Counting the bound states of the well r²/(1 + r²)³

In the continuum in three dimensions, H = −∇² + V(r) (ħ = 1, mass ½), with V(r) = −250r²/(1 + r²)³. For E = 0, −10 and −23, limit the number N(ℓ) of levels below E with angular momentum ℓ, and the total Σ(2ℓ + 1)N(ℓ).

Limits and their constants are rounded outwards to the digits shown (lower ones down, upper ones up), before being turned into whole counts. The tables' limits and the percentages come from the printed numbers.

In t = ln r, N(ℓ) counts the levels of −d²/dt² − q below −λ², where λ = ℓ + ½ and q = r²(E − V). At E = 0, q = 250r⁴/(1 + r²)³, which peaks at r ≈ 1.4. As q ≤ 37.04 ≤ 6.5², only ℓ ≤ 5 can count (Hardy). Each nodal interval needs its own share of ∫q₊^p dt, where q₊ = max(q, 0) (Bargmann for p = 1, otherwise Glaser–Martin–Grosse–Thirring):
∫q₊ dt = 62.5, times 1/2, gives N ≤ 31.25/λ
∫q₊² dt = 3125/2 = 1562.5, times 3/16, gives N ≤ 293.0/λ³
∫q₊⁴ dt = 48828125/33 ≈ 1479600, times 945/8192, gives N ≤ 170700/λ⁷
Solvable wells in t, with y ∝ r^b, give both limits. Pöschl and Teller's c + Ay/(1 + y)² has ⌈(√(A + b²/4) − 2√(λ² − c))/b − ½⌉ levels. A negative count means none. Interval arithmetic proves:
(a) Aimed at ℓ = 4, y = (r/1.5)² allows q ≥ −7.91 + 172y/(1 + y)², so N ≥ ⌈6.076 − √(λ² + 7.91)⌉.
(b) Aimed at ℓ = 0, y = (r/1.6)^(5/2) allows q ≥ −0.59 + 140y/(1 + y)², so N ≥ ⌈4.259 − 4√(λ² + 0.59)/5⌉.
(c) Aimed at ℓ = 4, y = (r/1.5)^(5/2) allows q ≤ 2.44 + 148y/(1 + y)², so N ≤ ⌈4.392 − 4√(λ² − 2.44)/5⌉ for λ² > 2.44.
(d) Aimed at ℓ = 0, y = (r/1.7)^(5/2) allows q ≤ 0.23 + 204y/(1 + y)², so N ≤ ⌈5.235 − 4√(λ² − 0.23)/5⌉.
The table has the three integral limits that depend on λ, which are to be rounded down, and the lettered ones, which are to be rounded up. Then come the range that all the limits prove, and the true N from a validated node count.
ℓ | p=1 | p=2 | p=4 | (a) | (b) | (c) | (d) | proved | N
0 | 62.5 | 2350 | 21900000 | 3.21 | 3.52 | none | 5.13 | 4–6 | 5
1 | 20.9 | 86.9 | 10000 | 2.88 | 2.91 | none | 4.10 | 3–5 | 4
2 | 12.5 | 18.8 | 280 | 2.31 | 2.16 | 2.84 | 3.28 | 3 | 3
3 | 8.93 | 6.84 | 26.6 | 1.58 | 1.39 | 1.89 | 2.47 | 2 | 2
4 | 6.95 | 3.22 | 4.57 | 0.76 | 0.60 | 1.02 | 1.66 | 1–2 | 1
5 | 5.69 | 1.77 | 1.13 | −0.11 | −0.19 | 0.18 | 0.86 | 0–1 | 1
The total, 66, is bracketed by 4 + 9 + 15 + 14 + 9 = 51 and 6 + 15 + 15 + 14 + 18 + 11 = 79. For ℓ ≤ 5, Bargmann alone allows 347, and all the integrals 262. Numerically, as λ rises from ½, N drops at λ ≈ 0.74, 1.98, 3.18, 4.37 and 5.53. These have Σλ ≈ 15.80 and Σλ³ ≈ 292.9, which are 51% and 99.97% of their Lieb–Thirring limits, 31.25 and 293.0.

At E = −10, q = 250r⁴/(1 + r²)³ − 10r², which peaks at r ≈ 1.1 and vanishes at 0.214 and 1.84. As q ≤ 21.82 ≤ 5.5², only ℓ ≤ 4 can count. The integrals are about 20.428, 326.72 and 112310, so N ≤ 10.22/λ, 61.26/λ³ and 12960/λ⁷.
Morse's c + A(2y − y²) has ⌈(√A − √(λ² − c))/|b| − ½⌉ levels.
(a) Aimed at ℓ = 3, y = r/1.1 allows q ≥ −42.43 + 64(2y − y²), so N ≥ ⌈7.500 − √(λ² + 42.43)⌉.
(b) Aimed at ℓ = 0, y = (r/1.2)^(3/2) allows q ≥ −5.16 + 22(2y − y²), so N ≥ ⌈2.626 − 2√(λ² + 5.16)/3⌉.
(c) Aimed at ℓ = 3, y = (r/1.1)⁴ allows q ≤ 5.21 + 68y/(1 + y)², so N ≤ ⌈1.622 − √(λ² − 5.21)/2⌉ for λ² > 5.21.
(d) Aimed at ℓ = 0, y = r⁴ allows q ≤ 108y/(1 + y)², so N ≤ ⌈2.146 − λ/2⌉.
ℓ | p=1 | p=2 | p=4 | (a) | (b) | (c) | (d) | proved | N
0 | 20.5 | 491 | 1660000 | 0.96 | 1.07 | none | 1.90 | 2 | 2
1 | 6.82 | 18.2 | 759 | 0.81 | 0.81 | none | 1.40 | 1–2 | 2
2 | 4.09 | 3.93 | 21.3 | 0.52 | 0.37 | 1.12 | 0.90 | 1 | 1
3 | 2.92 | 1.43 | 2.02 | 0.10 | −0.16 | 0.30 | 0.40 | 1 | 1
4 | 2.28 | 0.68 | 0.35 | −0.42 | −0.74 | −0.31 | −0.10 | 0 | 0
The total, 20, is bracketed by 2 + 3 + 5 + 7 = 17 and 2 + 6 + 5 + 7 = 20.

At E = −23, q = 250r⁴/(1 + r²)³ − 23r², which peaks at r ≈ 0.89 and vanishes at 0.366 and 1.26. As q ≤ 9.04 ≤ 3.5², only ℓ ≤ 2 can count. The integrals are about 5.9382, 40.129 and 2380.5, so N ≤ 2.970/λ, 7.525/λ³ and 274.7/λ⁷.
(a) Aimed at ℓ = 0, y = (r/0.89)^(3/2) allows q ≥ −9.86 + 18(2y − y²), so N ≥ ⌈2.328 − 2√(λ² + 9.86)/3⌉.
(b) Aimed at ℓ = 2, y = (r/0.89)⁴ allows q ≤ 0.04 + 36y/(1 + y)², so N ≤ ⌈1.082 − √(λ² − 0.04)/2⌉.
(c) Aimed at ℓ = 0, y = (r/0.81)⁶ allows q ≤ 52y/(1 + y)², so N ≤ ⌈0.802 − λ/3⌉.
ℓ | p=1 | p=2 | p=4 | (a) | (b) | (c) | proved | N
0 | 5.94 | 60.2 | 35200 | 0.20 | 0.86 | 0.64 | 1 | 1
1 | 1.98 | 2.23 | 16.1 | 0.008 | 0.34 | 0.31 | 1 | 1
2 | 1.19 | 0.49 | 0.46 | −0.35 | −0.16 | −0.03 | 0 | 0
The total is exactly 1 + 3 = 4.